The mean square charge of P′ in HPP⁺ from density matrices under an energy cap

HPP⁺ is linear, in the order H–P–P′ along z. It has P–H = 1.42 Å and P–P′ = 1.88 Å. Ĥ is the Coulomb Hamiltonian of 10 electrons (20 more are frozen) in 9 orbitals: 7σ² 8σ² 9σ² 3π⁴ of Hartree–Fock (RHF) in cc-pVDZ, and the 4 virtual combinations closest to the STO-3G space. Its rounded integrals define a finite-basis problem, not the continuum one. Energies are in mEh, with totals counted from E(RHF) = −681.697 Eh. The Fock levels are 7σ −1185 (53% on P), 8σ −967 (44% on P), 9σ −736 (67% on P′), 3π −627 (56% on P), 4π −138 (56% on P′), 10σ −75 and 11σ 381 (49% on P). Percentages are uncertified weights of orbitals on atoms and, below, of vectors in excitations i → a of the RHF determinant (only the largest are listed).

ψ is the lowest of 1436 ¹A₁ states (in C₂v), and A is the mean square charge of P′, (n − 5)², where n counts the electrons in its valence atomic orbitals. Operators are projected on these states. Atomic orbitals are the valence STO-3G functions, projected on the active orbitals and Löwdin-orthogonalized. Enclose ⟨A⟩ in ψ by semidefinite programs over the 570 elements of the one- and two-electron density matrices, given the electron number N, the spin S and an upper bound U on the energy. Bounds are rounded outwards. Widths are taken from the printed bounds; other table entries, intermediate steps and diagnostics use unrounded values.

On the ¹A₁ states, verified factorizations give A₋ = 0 ≤ A ≤ A₊ = 25. Every state has ⟨O†O⟩ ≥ 0 for O ~ aa (D), a†a† (Q) and a†a (G), and ⟨O†O + OO†⟩ ≥ 0 for aaa (T1) and a†aa (T2). For O ~ a†a that keep its spin and spatial symmetry, the eigenstate ψ also obeys 12 Brillouin equations ⟨[Ĥ, O]⟩ = 0 (B) and, being the lowest, stability, ⟨[O†, [Ĥ, O]]⟩ ≥ 0 (St). So ⟨A⟩ lies between the extremes of A over all density matrices that pass these tests and have ⟨Ĥ⟩ ≤ U; no gap is needed. With U = −114.09, from full CI, verified dual solutions give these intervals, whose widths are in units of 0.735, the distance from RHF's 1.755 to the uncertified true 1.020:
conditions | largest block | seconds | energy ≥ | ⟨A⟩ | width
D and occupations ≤ 2 | 21 | 0.92 | −4147 | [−20.1, 18.2] | 52
DQ | 21 | 0.95 | −993 | [−11.1, 2.6] | 19
DQG | 33 | 2.9 | −135 | [0.59, 1.46] | 1.2
DQG + B | 33 | 2.5 | −135 | [0.69, 1.29] | 0.82
DQG + T1 + T2 | 245 | 92 | −115.3 | [0.90, 1.12] | 0.30
DQG + T1 + T2 + B | 245 | 110 | −115.3 | [0.94, 1.08] | 0.19

B removes 31% of the DQG width. It cannot raise the energy bound, since the relaxed set is closed under orbital rotations. T1 and T2 take the distance from that bound to U from 20.91 to 1.21, for which a square-root law predicts a width of 0.87×√(1.21/20.91) ≈ 0.21; it is 0.22. Keeping occupations between 0 and 2, DQG + B gives [0.68, 1.32] without D, [0.55, 1.44] without Q and [−11.1, 2.1] without G.

On states of this N and S, with the squares O†O sorted by O's spin, the DQG certificates read, with rounded multipliers, A − 0.59 ⪰ 0.00689(U − Ĥ) + squares, whose mean in ψ includes 73% from singlet G, 12% from singlet Q and 9.5% from triplet G; and 1.46 − A ⪰ 0.0142(U − Ĥ) + squares, whose mean in ψ includes 52% from singlet G, 20% from triplet G and 17% from singlet Q. DQG's extreme one-electron density matrices (uncertified) differ most in:
element | at the minimum | in ψ | at the maximum
3π–4π | −0.102 | −0.012 | 0.095
4π (one orbital) | 0.178 | 0.086 | 0.071
3π (one orbital) | 1.836 | 1.921 | 1.941
7σ–11σ | −0.022 | −0.002 | 0.031
The minimum has |⟨[Ĥ, O]⟩| = 140 for the rotation of 3π into 4π, and a violated doublet T2 condition, led by a†(3π) a(3π) a(4π). The maximum has |⟨[Ĥ, O]⟩| = 190 for the rotation of 3π into 4π, and a violated doublet T2 condition, led by a†(3π) a(3π) a(4π).

Looser caps give these intervals, beside the extremes over genuine states under the same cap:
cap U | all ¹A₁ states (uncertified) | DQG | DQG + B | DQG + B + St
none | – | [A₋, A₊] | [A₋, 22.5] | [A₋, 7.0]
0 (RHF) | [0.4, 2.5] | [0.2, 2.6] | [0.4, 2.2] | [0.4, 2.1]
−102.8 (CISD) | [0.75, 1.38] | [0.5, 1.7] | [0.64, 1.40] | [0.64, 1.40]
−114.09 (full CI) | [1.010, 1.029] | [0.59, 1.46] | [0.69, 1.29] | [0.69, 1.29]

With no cap, B and St leave 28% of DQG's interval, and B alone 90%. The RHF value, 1.755, is first excluded by DQG, and DQG + T1 + T2 + B proves that correlation in this space lowers ⟨A⟩ by 0.67 to 0.82.